Free energy of the hard-core lattice gas on a two-dimensional net with coordination 5

The infinite net has sites A, B, C and D in each cell (x,y). The bonds are A–B, A–B(−1,0), A–C, A–D, A–D(0,−1), B–C(1,0), B–C(0,−1), B–D, C–D, C–D(−1,0) and their translates, where a bare letter means cell 0. Each site holds n = 0 or 1 particles. The Boltzmann weight has a factor (1 − nᵢnⱼ) for each bond and (1/3)^nᵢ for each site. Z sums these weights on a box of N sites with free boundaries. Bound p = lim (ln Z)/N, which is −βf per site.

Bounds are rounded outwards (lower ones down, upper ones up). Gaps and percentages come from the printed numbers.

Give the states 0, 1 independent probabilities (1, 0) on A, B and C; (3/4, 1/4) on D, which breaks no exclusion. By Gibbs–Bogoliubov, p is at least any state's entropy plus its mean log weight, here 0.1406 + (1/16) ln(1/3), so p ≥ 0.0719.

Order the sites by y, then x, then letter, and write the weight as a product of one factor W per site, which depends on that site and on a few earlier ones, its shield. Summing over the last site turns its W into a number R(shield), and so on backwards, so each site multiplies Z by between min R and max R. Moving a positive factor from some sites in one W to their translates in another leaves p unchanged, and can make R more even. Each site is numbered 0, and its shield 1, 2, … is the first k of its list, but always includes those before the semicolon, with which it interacts.
A: B(−1,0), D(0,−1); C(0,−1), D(−1,0), D(1,−1), C(1,−1), C(−1,0), D(2,−1), C(2,−1), C(−2,0)
B: A, C(0,−1); D(1,−1), C(1,−1), D(−1,0), B(−1,0), D(2,−1), C(−1,0), C(2,−1), D(3,−1)
C: A, D(−1,0), B(−1,0); B, C(−1,0), D(1,−1), C(1,−1), D(2,−1), C(−2,0), C(2,−1)
D: C, B, A; C(−1,0), D(1,−1), C(1,−1), D(−1,0), D(2,−1), C(−2,0), C(2,−1)
States that break an exclusion within the shield cannot occur, and are left out.

With nothing moved, only the sites that interact with site 0 matter.
A: W = (1 − n₀n₁)(1 − n₀n₂) · (1/3)^n₀, so R(00) = 1 + 1/3 = 4/3, R(01) = R(10) = R(11) = 1.
B: W = (1 − n₀n₁)(1 − n₀n₂) · (1/3)^n₀, so R(00) = 1 + 1/3 = 4/3, R(01) = R(10) = R(11) = 1.
C: With the exclusion already obeyed on 1–3 and 2–3, W = (1 − n₀n₁)(1 − n₀n₂)(1 − n₀n₃) · (1/3)^n₀, so R(000) = 1 + 1/3 = 4/3, and otherwise R = 1.
D: With the exclusion already obeyed on 1–3 and 2–3, W = (1 − n₀n₁)(1 − n₀n₂)(1 − n₀n₃) · (1/3)^n₀, so R(000) = 1 + 1/3 = 4/3, and otherwise R = 1.
Hence 1 × 1 × 1 × 1 ≤ e^(4p) ≤ 4/3 × 4/3 × 4/3 × 4/3, and 0.000 ≤ p ≤ 0.288.

At k = 2, move factors from 1 of A to 0 of B; 1 of C to 0 of A; 3 of C to 0 of B; 2 of C to 0 of D; 3 of D to 0 of A; 2 of D to 0 of B and 1 of D to 0 of C.
A: W = (1 − n₀n₁)(1 − n₀n₂) · (1/3)^n₀ · (5/4)^n₁ · (7/8)^n₀ · (7/9)^n₀, so R(00) = 1 + 49/216 = 265/216, R(01) = 1, R(10) = R(11) = 5/4.
B: W = (1 − n₀n₁)(1 − n₀n₂) · (1/3)^n₀ · (4/5)^n₀ · (7/9)^n₀ · (7/8)^n₀, so R(00) = 1 + 49/270 = 319/270, R(01) = R(10) = R(11) = 1.
C: With the exclusion already obeyed on 1–3 and 2–3, W = (1 − n₀n₁)(1 − n₀n₂)(1 − n₀n₃) · (1/3)^n₀ · (8/7)^(−n₀ + n₁ + n₂) · (9/7)^n₃, so R(000) = 1 + 7/24 = 31/24, R(001) = 9/7, R(010) = R(100) = 8/7, R(110) = 64/49.
D: With the exclusion already obeyed on 1–3 and 2–3, W = (1 − n₀n₁)(1 − n₀n₂)(1 − n₀n₃) · (1/3)^n₀ · (7/8)^(n₀ − n₁ − n₂) · (9/7)^n₃, so R(000) = 1 + 7/24 = 31/24, R(001) = 9/7, R(010) = R(100) = 8/7, R(110) = 64/49.
Hence 1 × 1 × 8/7 × 8/7 ≤ e^(4p) ≤ 5/4 × 319/270 × 64/49 × 64/49, and 0.066 ≤ p ≤ 0.232.

Next, arbitrary moved factors are optimized for each side separately, the lower one by a local search. The upper bound is then the Markov entropy decomposition, which replaces the entropy per site by that of a site given its shield. Gaps are relative to Δ ≈ 0.192, the midpoint of the best bounds.
k | shield states | p ≥ | p ≤ | gap/Δ | time
2 | 18 | 0.188 | 0.216 | 15% | 0.1 s
3 | 24 | 0.188 | 0.204 | 8.3% | 0.2 s
4 | 39 | 0.1890 | 0.1928 | 2.0% | 0.2 s
5 | 75 | 0.1906 | 0.1927 | 1.1% | 0.2 s
6 | 110 | 0.19157 | 0.19194 | 0.19% | 0.3 s
7 | 178 | 0.19166 | 0.19187 | 0.11% | 0.3 s
8 | 332 | 0.191733 | 0.191760 | 0.014% | 0.4 s
9 | 545 | 0.191736 | 0.191757 | 0.011% | 0.7 s
10 | 882 | 0.1917408 | 0.1917465 | 0.0030% | 2 s

The Bethe approximation, 0.1948, lies 1.6% of Δ above the best upper bound. At k = 9, the upper bound is 0.288 with nothing moved, 0.2152 with one-site factors, 0.191877 with pairs and 0.191757 with triples, as with all factors.

The local distribution that attains the k = 10 upper bound has, uncertified, ⟨nᵢ⟩ = 0.125, against 0.063 in the product state. With the weight (1/3)^(nᵢ) changed to w^(nᵢ), the bounds on p are these.
w | product state ≥ | k = 9 ≥ | k = 9 ≤
1/8 | – | 0.09468311 | 0.09468367
1/5 | 0.045 | 0.1350001 | 0.1350036
1/4 | 0.055 | 0.1580754 | 0.1580829
1/3 | 0.071 | 0.191736 | 0.191757
2/5 | 0.084 | 0.215381 | 0.215417
1/2 | 0.101 | 0.246756 | 0.246825
2/3 | 0.127 | 0.29110 | 0.29126